Is there a complete gap above band 1 of a centred rectangular lattice with plane group cm?

An atom in the infinite continuum has H = −∇² + V with

V = −10 cos x cos y + 4 sin 2y.

The coordinates are the phases bᵢ·r of the conventional cell's reciprocal basis, so ∇² = ∂x² + 2∂y², with energies in units of ħ²b₁²/2m. Reciprocal vectors G = (h, j) have integer entries with h + j even, and |G|² = h² + 2j². Bound Δ = min E₂(k) − max E₁(k), over the whole Brillouin zone of the primitive cell.

Bounds are rounded outwards (lower ones down, upper ones up), and squared distances are rounded up. Percentages and bounds on Δ come from the printed numbers, unless marked “before rounding” or “by slope”.

Term by term V ≥ −(10×1 + 4×1) = −14, and subdividing the cell proves V ≥ v = −12.2. Treated as separate oscillators (uncertified), the wells give Δ ≈ 4.2.

well at (in units of π) | per primitive cell | V | curvatures κ | quanta √(2κ) | lowest level
(0, 1.85) | 1 | −12.1 | 8.88, 43.9 | 4.21, 9.37 | −5.3

Symmetry and time reversal leave 1/4 of the zone, a quadrilateral with corners Γ = (0, 0), (1, 0), (1, 1/4) and (0, 3/4), where |k|² ≤ 9/8. Plane waves up to a cutoff give upper bounds. On the rest H(k) ≥ d(G) = (|G| − |k|max)² − 12.2. If every d exceeds −2.1, subtracting Σ V|G⟩⟨G|V/(d + 2.1) over them (Schur) gives a lower matrix, whose levels below −2.1 are lower bounds at every k. Where a coarse search puts the edges, the two matrices give:

G² up to | waves | least d | E₁ at (1, 0) | E₂ at (1, 0)
8 | 9 | (√11 − 1.06)² − 12.2 ≈ −7.1 | ≤ −4.99, no lower bound | ≤ −0.62, no lower bound
19 | 23 | (√24 − 1.06)² − 12.2 ≈ 2.5 | [−6.18, −5.89] | [−2.96, −2.26]
44 | 51 | (√48 − 1.06)² − 12.2 ≈ 22.2 | [−5.9614, −5.9580] | [−2.4271, −2.4225]
88 | 99 | (√96 − 1.06)² − 12.2 ≈ 64.2 | [−5.95971, −5.95969] | [−2.42507, −2.42506]

With 99 waves, the symmetry points and corners show that Δ ≤ −2.42 + 5.96 = 3.54:

k | levels for V = 0 | E₁ | E₂
Γ | 0, 3 (×4) | [−5.99, −5.98] | [−2.23, −2.22]
(1/2, 1/2) | 3/4 (×2) | [−5.98, −5.97] | [−2.33, −2.32]
(1, 0) | 1 (×2) | [−5.96, −5.95] | [−2.43, −2.42]
(1, 1/4) | 9/8 (×3) | [−5.97, −5.96] | [−2.40, −2.39]

In between, use that H(k) − |k|² is affine in k. Cut the domain into six cells and freeze the lowest state of each centre. Its energy is at least E₁ and convex in k, so the corners prove E₁ ≤ −5.69:

corners | top Ritz value there
Γ, (1/2, 1/8), (1/2, 1/2) | −5.78, −5.93, −5.77
Γ, (1/2, 1/2), (0, 3/8) | −5.78, −5.77, −5.93
Γ, (1, 0), (1/2, 1/8) | −5.73, −5.69, −5.95
(0, 3/8), (1/2, 1/2), (0, 3/4) | −5.89, −5.85, −5.84
(1/2, 1/8), (1, 0), (1, 1/4) | −5.85, −5.89, −5.90
(1/2, 1/8), (1, 1/4), (1/2, 1/2) | −5.88, −5.84, −5.85

For E₂, cut the domain afresh, and in each cell add to the lower matrix a large multiple of the projector on the centre's lowest state. That has rank one, so the least eigenvalue μ is still at most E₂. For any point c, μ − |k − c|² is concave in k, so its least value at the corners bounds the whole cell. With rounded entries this gives E₂ ≥ −2.65:

corners | μ there | c | squared distance to c | least difference
Γ, (1/2, 0), (1/2, 1/8) | −2.33, −2.36, −2.36 | (0.28, 0.06) | 0.09, 0.06, 0.06 | −2.42
Γ, (1/2, 1/8), (1/2, 1/2) | −2.33, −2.36, −2.37 | (0.26, 0.26) | 0.21, 0.10, 0.18 | −2.55
Γ, (1/2, 1/2), (0, 3/4) | −2.25, −2.44, −2.43 | (0.07, 0.44) | 0.40, 0.20, 0.20 | −2.65
(1/2, 0), (1, 0), (1/2, 1/8) | −2.36, −2.54, −2.36 | (0.91, 0.02) | 0.17, 0.01, 0.20 | −2.56
(1/2, 1/8), (1, 0), (1, 1/4) | −2.45, −2.46, −2.43 | (0.78, 0.1) | 0.08, 0.07, 0.10 | −2.53
(1/2, 1/8), (1, 1/4), (1/2, 1/2) | −2.37, −2.51, −2.36 | (0.83, 0.31) | 0.18, 0.04, 0.19 | −2.55

Conversely, E₁ ≥ −5.959701 at (1, 0) and E₂ ≤ −2.425063 there too, so Δ ≤ 3.534638. The slack is the distance to that, as a share of its size. Now bisect the worst cell repeatedly, each half keeping its parent's bound if that is better. Here the corner values and distances aren't rounded. For comparison, the last column uses only that √(E + 12.2) has slope at most 1 in k, with at least as many cells.

cells | max E₁ ≤ | min E₂ ≥ | Δ ≥ | slack | time | Δ ≥, by slope
2 + 2 | −5.50 | −3.04 | 2.46 | 30% | 28 ms | −4.04
6 + 6 | −5.69 | −2.63 | 3.06 | 13% | 0.1 s | −2.04
24 + 24 | −5.910 | −2.439 | 3.471 | 1.8% | 0.5 s | 0.88
100 + 100 | −5.9537 | −2.4251 | 3.5286 | 0.17% | 2.2 s | 2.35
400 + 100 | −5.959687 | −2.425065 | 3.534622 | 0.00045% | 3.9 s | 2.97

So 3.534622 ≤ Δ ≤ 3.534638, and the gap is complete. Before rounding, the cutoff's uncertainty in the two levels behind the upper bound makes up 24% of this interval. Discarding the cells whose bounds rule them out puts the maximum within 0.095 of (1, 0) and the minimum within 0.017 of (1, 0), up to symmetry. The oscillator estimate is about 1.2 times the gap.

The same proof at other depths gives:

V scaled by | max E₁ | min E₂ | Δ
0.25 | [−0.08, −0.07] | [0.77, 0.78] | [0.84, 0.86]
0.5 | [−1.84, −1.82] | [0.10, 0.11] | [1.92, 1.95]
0.75 | [−3.83, −3.82] | [−1.00, −0.99] | [2.82, 2.84]
1 | [−5.959701, −5.959687] | [−2.425065, −2.425063] | [3.534622, 3.534638]